Self-gravitating matter in 2D: 10 spin-polarized fermions

In the 2D continuum, with ħ = G = m = 1, 10 spin-polarized fermions have H = Σ pᵢ²/2 − Σ 1/rᵢⱼ, with 45 pairs. Bound the lowest energy E at zero total momentum.

Final and intermediate bounds are rounded outwards (lower ones down, upper ones up). Gaps come from the printed bounds.

1. Pairs. Since Σ pᵢ² = Σ (pᵢ − pⱼ)²/10, H is 1/5 of a sum over pairs of −∇² − 5/r, whose lowest even and odd levels are −25 and −25/9. Ignoring the Pauli principle, E ≥ −9·25 = −225.
But all pairs are odd in space, and E ≥ −(1/5)(45·(25/9)) = −25.

2. Each particle as a nucleus. Following Lévy-Leblond, H = Σᵢ Σⱼ (pⱼ²/18 − 1/(2rᵢⱼ)) over j ≠ i. For each i the other 9 are independent fermions with levels −9/(8n²), where n = 1/2, 3/2, 5/2, … has 1, 3, 5, … orbitals.
For ten choices of i they fill the shells as 1, 3, 5, and Σ 1/n² = 1/(1/4) + 3/(9/4) + 5/(25/4) = 92/15.
So E ≥ −(9/8)·(10·(92/15)) = −69.

3. A determinant. Fill the unit oscillator's orbitals, labelled by right and left circular quanta: (0,0) (1,0) (0,1) (2,0) (1,1) (0,2) (3,0) (2,1) (1,2) (0,3) for all spins parallel. The pair distribution follows from the form factors ⟨a|e^(ik·r)|b⟩, quoted without e^(−x/2), where x = k²/2. Each mode contributes the Laguerre polynomial Lₙ(y) on the diagonal, and the squared modulus (m!/n!)y^(n−m)[Lₘ^(n−m)(y)]² between m < n quanta, with y = x/2.
The diagonal form factors sum to 10 − 10x + 5x²/2 − x³/6, whose square is 100 − 200x + 150x² − 160x³/3 + 115x⁴/12 − 5x⁵/6 + x⁶/36.
Exchange removes the sum of all squared moduli, 10 + 10x² − 5x³ + 25x⁴/12 − x⁵/3 + x⁶/36.
Halving the rest, Σ⟨e^(ik·rᵢⱼ)⟩ = (45 − 100x + 70x² − 145x³/6 + 15x⁴/4 − x⁵/4)e^(−x). By Fourier transformation, xʲe^(−x) adds to ⟨rˢ⟩ the Gaussian's value times (−s/2)(1 − s/2)…(j − 1 − s/2).
In Σ⟨1/rᵢⱼ⟩ the powers of x count as 1, 1/2, 3/4, 15/8, … times √(π/2), which gives (45 − 50 + 105/2 − 725/16 + 1575/64 − 945/128)·√(π/2) ≥ 24.331.
No particle can lose a quantum, so the centre of mass is in its ground state, and the relative motion has the oscillator energy 20 + 9 = 29, half of it kinetic.
The best dilation gives E ≤ −24.331²/58 ≤ −10.20. Jensen's inequality with Σ⟨rᵢⱼ²⟩ = 290 would have given only −45³/(290·58) ≤ −5.41.

Result: −25 ≤ E ≤ −10.20. Relative to the trial state's total binding, 10.20, the gaps are 2106% (pairs), 145% (even and odd pairs) and 576% (Lévy-Leblond). As bosons in one Gaussian, the 10 would reach −(45·√(π/2))²/18 ≤ −176.71, so the Pauli principle costs at least 151.71.

Second case. With ħ = G = m = 1, 10 fermions (9 up, 1 down) have H = Σ pᵢ²/2 − Σ 1/rᵢⱼ, with 45 pairs.

1. Pairs. Since Σ pᵢ² = Σ (pᵢ − pⱼ)²/10, H is 1/5 of a sum over pairs of −∇² − 5/r, whose lowest even and odd levels are −25 and −25/9. Ignoring the Pauli principle, E ≥ −9·25 = −225.
The swaps of internal states sum to at least the total content (column − row) of the Young diagram with rows 9, 1, which is 36 − 1 = 35. So on average at least 40 pairs are odd in space, and E ≥ −(1/5)(5·25 + 40·(25/9)) = −425/9 ≥ −47.23.

2. Each particle as a nucleus. Following Lévy-Leblond, H = Σᵢ Σⱼ (pⱼ²/18 − 1/(2rᵢⱼ)) over j ≠ i. For each i the other 9 are independent fermions with levels −9/(8n²), where n = 1/2, 3/2, 5/2, … has 1, 3, 5, … orbitals.
For nine choices of i they fill the shells as 2, 3, 4, and Σ 1/n² = 2/(1/4) + 3/(9/4) + 4/(25/4) = 748/75.
For one choice of i they fill the shells as 1, 3, 5, and Σ 1/n² = 1/(1/4) + 3/(9/4) + 5/(25/4) = 92/15.
So E ≥ −(9/8)·(9·(748/75) + 92/15) = −107.88.

3. A determinant. Fill the unit oscillator's orbitals, labelled by right and left circular quanta: (0,0) (1,0) (0,1) (2,0) (1,1) (0,2) (3,0) (2,1) (1,2) for spin up; (0,0) for spin down.
The diagonal form factors sum to 10 − 17x/2 + 17x²/8 − 7x³/48, whose square is 100 − 170x + 459x²/4 − 937x³/24 + 1343x⁴/192 − 119x⁵/192 + 49x⁶/2304.
Exchange removes the sum of all squared moduli, 9 + 31x²/4 − 7x³/2 + 287x⁴/192 − 47x⁵/192 + 49x⁶/2304 (spin up) and 1 (spin down).
Halving the rest, Σ⟨e^(ik·rᵢⱼ)⟩ = (45 − 85x + 107x²/2 − 853x³/48 + 11x⁴/4 − 3x⁵/16)e^(−x).
In Σ⟨1/rᵢⱼ⟩ the powers of x count as 1, 1/2, 3/4, 15/8, … times √(π/2), which gives (45 − 85/2 + 321/8 − 4265/128 + 1155/64 − 2835/512)·√(π/2) ≥ 27.340.
No particle can lose a quantum, so the centre of mass is in its ground state, and the relative motion has the oscillator energy 17 + 9 = 26, half of it kinetic.
The best dilation gives E ≤ −27.340²/52 ≤ −14.37. Jensen's inequality with Σ⟨rᵢⱼ²⟩ = 260 would have given only −45³/(260·52) ≤ −6.74.

Result: −47.23 ≤ E ≤ −14.37. Relative to the trial state's total binding, 14.37, the gaps are 1466% (pairs), 229% (even and odd pairs) and 651% (Lévy-Leblond). As bosons in one Gaussian, the 10 would reach −(45·√(π/2))²/18 ≤ −176.71, so the Pauli principle costs at least 129.48.